Rydberg blockade on a 13-site patch of the kagome lattice, at detuning Δ = 3

13 atoms sit on a triangular grid of spacing 1 (dots are empty):
 1   2   3   4
   5   .   6
 7   8   9  10
   .  11   .
 .  12  13   .
A radius of 1.3 blockades 19 pairs: 1–2, 1–5, 2–3, 2–5, 3–4, 3–6, 4–6, 5–7, 5–8, 6–9, 6–10, 7–8, 8–9, 8–11, 9–10, 9–11, 11–12, 11–13, 12–13. No such pair may be doubly excited. In units of half the Rabi frequency, H = −Σ σˣᵢ − Δk on the allowed configurations, where k counts excited atoms and Δ = 3. Bound the lowest energy E₀.

Bounds, including those on Hψ/ψ, ⟨k⟩ and the cliques' levels, are rounded outwards (lower ones down, upper ones up). Widths come from the printed bounds.

Keeping the blockade only inside the cliques {1,2}, {3,4}, {5,7,8}, {6,9,10}, {11,12,13} enlarges the space, which can only lower the energy. Each clique is then a superatom whose drive grows as √size, with lowest level −(3 + √(9 + 4×3))/2 > −3.792 and −(3 + √(9 + 4×2))/2 > −3.562, so E₀ ≥ −3×3.792 − 2×3.562 = −18.5.

Off-diagonal elements are ≤ 0, so E₀ ≥ min Hψ/ψ for any ψ > 0 (Barta). The N(k) configurations with k excitations leave at most F(k) atoms free to be excited. Take ψ = 1.3ᵏ. Then Hψ/ψ (last column) is lowest for an excited set that leaves the most free:
k | N | such a set | its free atoms | F | −k/1.3 − 3k − 1.3F ≥
0 | 1 | {} | {1…13} | 13 | −16.9
1 | 13 | {1} | {3,4,6…13} | 10 | −16.77
2 | 59 | {1,7} | {3,4,6,9…13} | 8 | −17.94
3 | 113 | {1,3,7} | {9…13} | 5 | −17.81
4 | 87 | {1,3,7,10} | {11,12,13} | 3 | −18.98
5 | 21 | {1,3,7,9,12} | {} | 0 | −18.85
So this ψ gives E₀ ≥ −18.98. From above, ψ = 2.3ᵏ weights the rows by N×5.29ᵏ ≈ 1, 68.8, 1651, 16,728, 68,131, 86,996. The unrounded weights give ⟨k⟩ ≥ 4.384, so E₀ ≤ −(3 + 2/2.3)⟨k⟩ ≤ −16.96.

Now let ψ be any function of k. Barta gives E₀ ≥ −18.7 if every ratio r(k) = ψ(k+1)/ψ(k) has F(k)r(k) ≤ 18.7 − 3k − k/r(k−1). Rounding each down:
  r(0) = 18.7/13 → 1.438
  r(1) = (18.7 − 3 − 1/1.438)/10 → 1.5
  r(2) = (18.7 − 6 − 2/1.5)/8 → 1.42
  r(3) = (18.7 − 9 − 3/1.42)/5 → 1.517
  r(4) = (18.7 − 12 − 4/1.517)/3 → 1.354
and finally 18.7 − 15 − 5/1.354 ≈ 0.0072 ≥ 0. This is a tridiagonal eigenproblem with squared off-diagonals (k+1)F(k) = 13, 20, 24, 20, 15. Rayleigh's upper bound replaces F(k) by its mean (k+1)N(k+1)/N(k), giving 13, 2²×59/13 ≈ 18.2, 3²×113/59 ≈ 17.2, 4²×87/113 ≈ 12.3, 5²×21/87 ≈ 6.03.

Or each excited atom brings its own factor:
atoms | neighbours | factor | true occupation ≈
1, 4 | 1: {2,5} | 1.72 | 0.65
7, 10 | 7: {5,8} | 1.93 | 0.72
12, 13 | 12: {11,13} | 1.38 | 0.37
2, 3 | 2: {1,3,5} | 1.72 | 0.22
5, 6 | 5: {1,2,7,8} | 0.24 | 0.001
8, 9 | 8: {5,7,9,11} | 1.48 | 0.16
11 | 11: {8,9,12,13} | 1.13 | 0.11
Of the 294 configurations, none is worse than the first of these three:
  {5,6} excited, {11,12,13} free: −6 − 2/0.24 − 1.13 − 2×1.38 ≥ −18.224
  {5,6,11} excited, none free: −9 − 2/0.24 − 1/1.13 ≥ −18.219
  {2,6,7} excited, {11,12,13} free: −9 − 1/1.72 − 1/0.24 − 1/1.93 − 1.13 − 2×1.38 ≥ −18.157
So E₀ ≥ −18.224, against −18.98 with one factor.

Barta's and Rayleigh's bounds, each optimized separately, with parameters counted after symmetry and widths relative to the 2.6261 that driving provably gains below −15:
  ψ(k), from the two tridiagonal eigenvalues (5 parameters): [−18.6959, −17.0003], 65%
  a factor per excited atom (7 parameters): [−18.0816, −17.5832], 19%
  × a function of k (11 parameters): [−17.9901, −17.5839], 15%
  × a factor per free atom (15 parameters): [−17.6904, −17.6240], 2.5%
  × pair factors at distance 2 in the blockade graph (22 parameters): [−17.6806, −17.6242], 2.1%
  eigenvector (all 294 configurations): [−17.6262, −17.6261]

Eigenvectors also give E₀ ≥ −16.551 at Δ = 2.75 and −18.7201 at 3.25. By concavity in Δ, the ground state's ⟨k⟩ lies between 4(17.6261 − 16.551) = 4.3004 and 4(18.7201 − 17.6261) = 4.376. So a measurement finds one of the 21 maximum independent sets with probability ≥ ⟨k⟩ − 4 ≥ 0.3004 (numerically 0.49).